The best shape of cluster for the ionic Hubbard model on the square lattice of columnar dimers at n = 5/4

Spin-½ electrons move on an infinite two-dimensional lattice with sites A, B, C and D in each cell. Each cell's bonds, with the far end's cell offset in brackets, are of three types:
  α (dimers): A–B, C–D, with t = 1
  β (between dimers): A–C, B–D, C–A(0,1), D–B(0,1), with t = 0.7
  γ (between dimers): B–A(1,0), D–C(1,0), with t = 0.7
Each site has four bonds.

  H = −Σ_bonds t T_ij + Σ_sites [U d_i + ε n_i],

with T_ij = Σ_σ (c†_iσ c_jσ + h.c.), n_i = n_i↑ + n_i↓ and d_i = n_i↑ n_i↓. Here U = 4; ε = −3 on A and D; ε = 3 on B and C. There are n = 5/4 electrons per site, or 5 per cell, and e is the ground-state energy per site.

Which of these clusters of six sites gives the highest lower bound on e? Sites are named by position, so B10 is site B of cell (1,0).
  (a) B01 A11 B11 A20 C20 A21
  (b) B01 A10 C10 A11 B11 A21
  (c) A00 C00 A01 B01 D01 A11
  (d) B01 D10 A11 B11 D11 A21
  (e) B00 C00 D00 B01 A10 B10
  (f) A01 B01 C10 A11 B11 C11
  (g) A00 B00 C00 D00 A10 B10
  (h) A00 B00 C00 D00 C10 D10
  (i) A00 B00 C00 D00 A10 C10

Bounds are rounded outwards (lower ones down, upper ones up). Gaps come from the printed numbers.

Averaging a ground state over the lattice's symmetries keeps its energy and gives equivalent terms equal means. The equivalent sites are A ~ D and B ~ C. So if a cluster operator h has the same total coefficient, for each type of term, as one cell of H − μ Σ n_i, then 4e − 5μ = ⟨h⟩, which is at least the lowest level λ of h over all sectors of particle number and Sᶻ. Each bound has its own best μ, and a cluster's means refer to a mixture of the lowest states of h with the right density. A cell has two α bonds, four β bonds and two γ bonds, so with the sites numbered as listed, equal weights are:
cluster | bonds | shape | weight of a bond (α, β, γ) | of a site (A, B)
(a) | α 23, β 45 56, γ 12 36 | path | 2, 2, 1 | 2/3, 2/3
(b) | α 45, β 23 34, γ 14 56 | tree | 2, 2, 1 | 2/3, 2/3
(c) | α 34, β 12 23 45, γ 46 | tree | 2, 4/3, 2 | 1/2, 1
(d) | α 34, β 24 45, γ 13 46 | tree | 2, 2, 1 | 1/2, 1
(e) | α 23 56, β 13 34, γ 15 | tree | 1, 2, 2 | 1, 1/2
(f) | α 12 45, β 34 46, γ 24 | tree | 1, 2, 2 | 1, 1/2
(g) | α 12 34 56, β 13 24, γ 25 | 4-ring, two dangling sites | 2/3, 2, 2 | 2/3, 2/3
(h) | α 12 34 56, β 13 24, γ 45 | 4-ring, two dangling sites | 2/3, 2, 2 | 2/3, 2/3
(i) | α 12 34, β 13 24 56, γ 25 46 | two 4-rings | 1, 4/3, 1 | 2/3, 2/3

Upper bounds come from trial states. Uncorrelated sites, filled at random so as to minimize just the on-site terms, have energy −0.25. A Hartree–Fock state (local spins up to 0.28, a net spin of 0.12 per site) gives e ≤ −0.7879. Separate strips holding 7/8 of the bonds, in matrix-product states of bond dimension 50, give e ≤ −0.7565. A gap is the distance from a lower bound to −0.7879, relative to the energy −0.25 + 0.7879 = 0.5379 gained over the uncorrelated sites.

Each bound is at its best μ. N lists the particle numbers in one optimal mixture, with uncertified probabilities.
cluster | equal weights | optimized weights | gap | N | seconds
(a) | −1.4222 | −1.3093 | 97% | 7 (0.50), 8 (0.50) | 0.4
(b) | −1.3887 | −1.0829 | 55% | 6 (0.095), 7 (0.310), 8 (0.595) | 0.5
(c) | −1.4095 | −1.2511 | 86% | 8 (0.54), 9 (0.46) | 0.5
(d) | −1.3981 | −1.2551 | 87% | 8 (0.45), 9 (0.55) | 0.3
(e) | −1.1636 | −1.1057 | 59% | 6 (0.45), 7 (0.55) | 0.4
(f) | −1.1334 | −0.9707 | 34% | 6 (0.421), 7 (0.577), others (0.002) | 0.5
(g) | −1.2596 | −1.1876 | 74% | 7 (0.50), 8 (0.50) | 0.5
(h) | −1.2183 | −1.0590 | 50% | 6 (0.008), 7 (0.485), 8 (0.507) | 0.6
(i) | −1.0621 | −1.0263 | 44% | 7 (0.50), 8 (0.50) | 0.4

Cluster (f) is best after optimization, while with equal weights (i) is best. More bonds do not settle it: (i) has 7, against 5 in (f). Reweighting helps (b) most, by 0.3058.

The weights of (a), at μ = 4.88, round to
  h = −2 T_23 − 0.62 T_45 − 2.18 T_56 − 0.4 T_12 − T_36 + 3.87 d_2 − 0.3 d_4 + 4.43 d_6 + 0.33 d_1 + 3.55 d_3 + 4.12 d_5 − 7.05 n_2 − 0.45 n_4 − 8.26 n_6 − 0.04 n_1 − 1.69 n_3 − 2.03 n_5.
With 0, 1, 2, … electrons the lowest levels are about 0.00, −9.12, −16.92, −22.82, −27.61, −28.57, −29.46, −29.638, −29.635, −29.31, −28.76, −26.14, −23.04. The proved minimum gives e ≥ [−29.6385 + 4.88 × 5]/4 ≥ −1.3097. A separate certificate, not shown, has less rounded coefficients, and its own minimum over all particle numbers gives −1.3093.

The weights of (i), at μ = 3.93, round to
  h = −0.56 T_12 − 1.44 T_34 − 0.5 T_13 − 2.09 T_24 − 0.21 T_56 − 0.36 T_25 − 1.04 T_46 + 0.59 d_1 + 6.95 d_4 + 0.46 d_5 + 5.1 d_2 + 2.23 d_3 + 0.67 d_6 − 1.35 n_1 − 11.74 n_4 − 0.77 n_5 − 1.13 n_2 − 0.53 n_3 − 0.2 n_6.
The levels are about 0.00, −12.39, −19.18, −20.77, −21.96, −22.87, −23.53, −23.757, −23.754, −23.33, −22.42, −20.03, −15.44. The proved minimum gives e ≥ [−23.7567 + 3.93 × 5]/4 ≥ −1.0267. A separate certificate with less rounded coefficients gives −1.0263.

For (f), at μ = 3.53, h is the sum over rows of the coefficient times the average of the operators.
operators | equal share | mean at equal shares (uncertified) | optimized coefficient, rounded
T_ij on α bonds, total −2:
  T_12 | 1/2 | 0.78 | −0.22
  T_45 | 1/2 | 0.57 | −1.78
d_i on A and D, total 8:
  d_1 | 1/2 | 0.89 | −0.36
  d_4 | 1/2 | 0.61 | 8.36
d_i on B and C, total 8:
  d_2 | 1/4 | 0.03 | 3
  d_3, d_6 | 1/2 | 0.03 | 1.78
  d_5 | 1/4 | 0.02 | 3.22
n_i on A and D, total −13.06:
  n_1 | 1/2 | 1.89 | 0.16
  n_4 | 1/2 | 1.59 | −13.22
n_i on B and C, total −1.06:
  n_2 | 1/4 | 0.55 | −0.5
  n_3, n_6 | 1/2 | 0.79 | −0.14
  n_5 | 1/4 | 0.91 | −0.42
The terms that leave no choice add −2.8(T_34 + T_46)/2 − 1.4 T_24.
The levels are about 0.00, −13.89, −20.87, −21.31, −21.489, −21.531, −21.536, −21.531, −21.01, −20.13, −18.58, −15.70, −12.24. The proved minimum gives e ≥ [−21.5356 + 3.53 × 5]/4 = −0.9714. A separate certificate with less rounded coefficients gives −0.9707. Equal weights let ⟨n_5⟩ exceed ⟨n_2⟩ by 0.36, and the optimum brings both to about 0.79.

The gap 0.1828 of (f) splits among the terms of H by the difference of their uncertified means:
term | coefficient per site | mean in the bound | in the best trial state | part of the gap
T_ij on α bonds | −0.5 | 0.758 | 0.675 | 0.042
T_ij on β bonds | −0.7 | 0.701 | 0.464 | 0.166
T_ij on γ bonds | −0.35 | 0.579 | 0.432 | 0.051
d_i on A and D | 2 | 0.722 | 0.827 | 0.210
d_i on B and C | 2 | 0.022 | 0.040 | 0.036
n_i on A and D | −1.5 | 1.712 | 1.819 | −0.161
n_i on B and C | 1.5 | 0.788 | 0.681 | −0.161

Two shapes can share H, each adding its own λ. Pairing (f) with (a), (b), (c), (d), (e), (g), (h) or (i) gains nothing at this precision.

Result: −0.9707 ≤ e ≤ −0.7879, a gap of 34%. The lower bound comes from the separate certificate for cluster (f).

With U tripled, the optimized bounds become (a) 1.4194, (b) 1.5439, (c) 1.5195, (d) 1.6526, (e) 1.5152, (f) 1.6032, (g) 1.5768, (h) 1.5826 and (i) 1.6587, so now (i) is best.